A ladder of bounds on the lowest ¹Σ⁺, ³Σ⁺ and ³Π levels of CBe⁸⁺ at R = 1.25 bohr

Two electrons move in the continuum around fixed nuclei: C and Be are a distance R apart, where R = 1.25. In atomic units Ĥ = h₁ + h₂ + 1/r₁₂, with h = −∇²/2 − 6/r_C − 4/r_Be. Energies omit the nuclear repulsion, 24/1.25 = 19.2. The point group is C∞v, of whose rotations about the z axis only multiples of 45° are used to sort the states. In each of the sectors ¹Σ⁺ (totally symmetric), ³Σ⁺ and ³Π (transforming like x), the levels are E₀ ≤ E₁ ≤ …, with each multiplet counted once. Enclose E₀.

Bounds are rounded outwards (lower ones and ρ down, upper ones up). Percentage gaps come from the printed numbers.

The simplest bound unites the centres. With the hydrogen-like g_A = −∇²/2 − 10/r_A, h = (3/5)g_C + (2/5)g_Be, so dropping the repulsion and filling each g's shells gives at least −100 for singlets (1s²) and −62.5 for triplets (1s 2s). The states of h below −3.27 are counted by the eigenvalues above 1 of its Birman–Schwinger kernel. Expanding that in 1300 Sturmians, with a bound on the rest, shows that eigenvalue number 19 is at most 0.968, so there are only 18: 8×σ + 4×π + δ. Gaussian orbitals |i⟩ approximate those, and 2×π + 3×σ more allow for correlation. Bounds on their residuals prove h ≥ Σ eᵢ|i⟩⟨i| − 3.27(1 − P), where P projects on all 25. These are the main ones used below, with their radius about the centre of charge, their mean inverse distance from each kind of centre (which shows where they sit) and their e:

orbital | √⟨r²⟩ | ⟨1/r_C⟩ | ⟨1/r_Be⟩ | e
1σ | 0.570 | 5.99 | 0.81 | −21.220
2σ | 0.808 | 0.88 | 3.90 | −12.926
3σ | 0.775 | 1.63 | 1.53 | −7.875
1π | 0.914 | 1.48 | 0.87 | −7.619
4σ | 1.2 | 1.58 | 0.60 | −6.801
2π | 1.2 | 0.95 | 1.14 | −5.548
5σ | 1.6 | 0.66 | 1.14 | −5.170
3π | 1.9 | 0.75 | 0.56 | −3.952
4π | 1.7 | 0.70 | 0.73 | −3.377

¹Σ⁺ has 11·12/2 (σ⊗σ) + 6·7/2 (π⊗π) + 1·2/2 (δ⊗δ) = 88 configurations. ³Σ⁺ has 11·10/2 (σ⊗σ) + 6·5/2 (π⊗π) = 70 configurations. ³Π has 11·6 (σ⊗π) + 6·1 (π⊗δ) = 72 configurations. Without repulsion a configuration has its bare energy, the sum of its e. A state with an electron outside P is only known to lie above −21.220 − 3.27 = −24.490, a ceiling on every bound from these orbitals. Bazley's projection restores part of the repulsion: by Cauchy–Schwarz, 1/r₁₂ is at least the operator that is (Q r₁₂ Q)⁻¹ on a set Q of configurations and 0 elsewhere, so that replacement lowers every level.

Alone in Q, a configuration is lifted by 1/⟨r₁₂⟩, which is less than its true ⟨1/r₁₂⟩, while the others stay at their bare energies. The lowest few are:

sector | configuration | bare | ⟨r₁₂⟩ | bare + 1/⟨r₁₂⟩ | ⟨1/r₁₂⟩
¹Σ⁺ | (1σ)² | −21.220 − 21.220 = −42.440 | 0.3657 | −39.71 | 3.74
¹Σ⁺ | 1σ 2σ | −21.220 − 12.926 = −34.146 | 1.241 | −33.34 | 0.889
¹Σ⁺ | 1σ 3σ | −21.220 − 7.875 = −29.095 | 0.8825 | −27.96 | 1.62
¹Σ⁺ | 1σ 4σ | −21.220 − 6.801 = −28.021 | 0.9140 | −26.93 | 1.53
³Σ⁺ | 1σ 2σ | −21.220 − 12.926 = −34.146 | 1.246 | −33.34 | 0.861
³Σ⁺ | 1σ 3σ | −21.220 − 7.875 = −29.095 | 0.9234 | −28.01 | 1.33
³Σ⁺ | 1σ 4σ | −21.220 − 6.801 = −28.021 | 0.9419 | −26.96 | 1.27
³Σ⁺ | 1σ 5σ | −21.220 − 5.170 = −26.390 | 1.803 | −25.84 | 0.636
³Π | 1σ 1π | −21.220 − 7.619 = −28.839 | 0.8984 | −27.73 | 1.35
³Π | 1σ 2π | −21.220 − 5.548 = −26.768 | 1.357 | −26.03 | 0.900
³Π | 1σ 3π | −21.220 − 3.952 = −25.172 | 1.737 | −24.60 | 0.720
³Π | 1σ 4π | −21.220 − 3.377 = −24.597 | 1.758 | −24.03 | 0.691

With Q made of all configurations of the lowest orbitals (7.6 s in all), each sector's first two levels are bounded as follows:

orbitals | size of Q in ¹Σ⁺ | E₀ ≥ | E₁ ≥ | size of Q in ³Σ⁺ | E₀ ≥ | E₁ ≥ | size of Q in ³Π | E₀ ≥ | E₁ ≥
1 | 1 | −39.706 | −34.146 | 0 | −34.146 | −29.095 | 0 | −28.839 | −26.768
2 | 3 | −39.698 | −33.335 | 1 | −33.344 | −29.095 | 0 | −28.839 | −26.768
3 | 6 | −39.652 | −33.309 | 3 | −33.323 | −28.021 | 0 | −28.839 | −26.768
5 | 7 | −39.647 | −33.308 | 3 | −33.323 | −28.021 | 3 | −27.725 | −26.768
8 | 13 | −39.596 | −33.305 | 7 | −33.319 | −27.974 | 8 | −27.693 | −25.982
13 | 22 | −39.589 | −33.298 | 13 | −33.314 | −27.973 | 18 | −27.665 | −25.982
18 | 47 | −39.564 | −33.295 | 34 | −33.311 | −27.931 | 36 | −27.662 | −25.966
21 | 61 | −39.538 | −33.292 | 46 | −33.308 | −27.927 | 50 | −27.653 | −25.931
25 | 88 | −39.223 | −33.284 | 70 | −33.302 | −27.844 | 72 | −27.601 | −25.911

For a normalized ψ of K symmetrized correlated Gaussians, λ = ⟨Ĥ⟩ is an upper bound and r = (Ĥ − λ)ψ is the residual. If λ < ρ ≤ E₁, then (Ĥ − E₀)(Ĥ − ρ) ≥ 0, which gives Temple's E₀ ≥ λ − ‖r‖²/(ρ − λ). Even with half its kinetic energy, h is certified to stay above −44. So with T the electrons' kinetic energy and any s > 0, Ĥ + c ≥ (T + s)/2 for c = 88 + s/2. Dividing the product by Ĥ + c discounts the residual's short wavelengths, and gives the weighted bound E₀ ≥ λ − μ(ρ + c)/(ρ − λ) for a certified μ ≥ 2⟨r|(T + s)⁻¹|r⟩. Both norms are rounded up far enough to cover the rounding of λ.

¹Σ⁺ has ρ = −33.29, s = 20 and c = 98:

K | λ | ‖r‖² | μ | Temple's bound | weighted bound | seconds
2 | −38.074 | 631 | 1.64 | −170.0 | −60.258 | 0.06
4 | −38.648 | 434 | 0.438 | −119.7 | −43.938 | 0.1
8 | −38.820 | 148 | 0.0476 | −65.6 | −39.377 | 0.3
16 | −38.839 | 96.1 | 0.00974 | −56.2 | −38.953 | 0.6
32 | −38.8428 | 43.5 | 0.00107 | −46.68 | −38.8553 | 1.4
64 | −38.843258 | 13.5 | 6.24×10⁻⁵ | −41.28 | −38.843986 | 3.3
128 | −38.8432801 | 6.51 | 4.38×10⁻⁶ | −40.02 | −38.8433312 | 9.3

In the last row ρ − λ = 5.5532801, so the weighted bound subtracts 4.38×10⁻⁶·64.71/5.5532801 ≤ 0.0000511.

³Σ⁺ has ρ = −27.844, s = 20 and c = 98:

K | λ | ‖r‖² | μ | Temple's bound | weighted bound | seconds
4 | −32.822 | 336 | 0.774 | −100.4 | −43.731 | 0.1
8 | −33.183 | 215 | 0.181 | −73.5 | −35.562 | 0.2
16 | −33.264 | 118 | 0.0349 | −55.1 | −33.716 | 0.5
32 | −33.2773 | 40.2 | 0.00333 | −40.68 | −33.3203 | 1.2
64 | −33.27878 | 16.7 | 0.000255 | −36.36 | −33.28208 | 3.6
128 | −33.278877 | 7.26 | 2.18×10⁻⁵ | −34.62 | −33.279159 | 11
256 | −33.2788842 | 3.90 | 5.22×10⁻⁶ | −33.997 | −33.2789516 | 33

In the last row ρ − λ = 5.4348842, so the weighted bound subtracts 5.22×10⁻⁶·70.156/5.4348842 ≤ 0.0000674.

³Π has ρ = −25.911, s = 20 and c = 98 (its Gaussians also reach ³Φ, which Bazley's bound puts above −24.490):

K | λ | ‖r‖² | μ | Temple's bound | weighted bound | seconds
4 | −27.291 | 264 | 0.371 | −218.6 | −46.672 | 0.2
8 | −27.484 | 136 | 0.111 | −114.0 | −32.572 | 0.5
16 | −27.549 | 77.7 | 0.0239 | −75.0 | −28.601 | 1.1
32 | −27.560 | 33.9 | 0.00321 | −48.2 | −27.701 | 2.3
64 | −27.5621 | 16.4 | 0.000424 | −37.50 | −27.5807 | 5.2
128 | −27.56230 | 5.91 | 8.47×10⁻⁵ | −31.15 | −27.56600 | 14
256 | −27.56232 | 5.51 | 2.99×10⁻⁵ | −30.90 | −27.56363 | 52

In the last row ρ − λ = 1.65132, so the weighted bound subtracts 2.99×10⁻⁵·72.089/1.65132 ≤ 0.00131.

Here are the lower bounds together. In brackets is each one's gap to the best upper bound, relative to the ionization energy (the ion's ground energy, from a separate trial function, less this level's upper bound: −21.213 + 38.843 = 17.630 for ¹Σ⁺, −21.213 + 33.278 = 12.065 for ³Σ⁺, −21.213 + 27.562 = 6.349 for ³Π).

method | ¹Σ⁺ | ³Σ⁺ | ³Π
united centres | −100 (347%) | −62.5 (242%) | −62.5 (550%)
bare | −42.440 (20%) | −34.146 (7.2%) | −28.839 (20%)
Bazley, one configuration | −39.706 (4.9%) | −33.344 (0.54%) | −27.726 (2.6%)
Bazley, 25 orbitals | −39.223 (2.2%) | −33.302 (0.19%) | −27.601 (0.61%)
Temple | −40.02 (6.7%) | −33.997 (6.0%) | −30.90 (53%)
weighted | −38.8433312 (0.00029%) | −33.2789516 (0.00056%) | −27.56363 (0.021%)
E₀ ∈ | [−38.8433312, −38.8432801] | [−33.2789516, −33.2788842] | [−27.56363, −27.56232]

³Σ⁺ − ¹Σ⁺ is in [5.5643285, 5.5644470], and the first row whose bound on ³Σ⁺ proves that order is "bare". ³Π − ¹Σ⁺ is in [11.2796501, 11.2810112], and the first row whose bound on ³Π proves that order is "bare". Adding 19.2 for the centres puts ¹Σ⁺ above −19.644, at least 12.703 above separated ground-state C⁴⁺ + Be⁴⁺ (at most −(6 − 5/16)² ≤ −32.347, by a screened 1s² trial function). Adding 19.2 for the centres puts ³Σ⁺ above −14.079, at least 11.921 above separated ground-state C⁵⁺ + Be³⁺ (−18 − 8 = −26). The lowest triplet is ³Σ⁺, as the same methods give ³Π ≥ −27.56363, ³Δ ≥ −24.934 and at least −24.490 in every other sector. The last trial functions have these means, which are not bounds (Σ runs over the electrons, and equivalent centres are averaged):

state | kinetic energy | r₁₂ | 1/r₁₂ | Σ1/r_C | Σ1/r_Be
¹Σ⁺ | 32.265 | 0.398 | 3.424 | 11.341 | 1.622
³Σ⁺ | 25.987 | 1.26 | 0.844 | 6.853 | 4.748
³Π | 21.666 | 1.01 | 1.189 | 7.248 | 1.733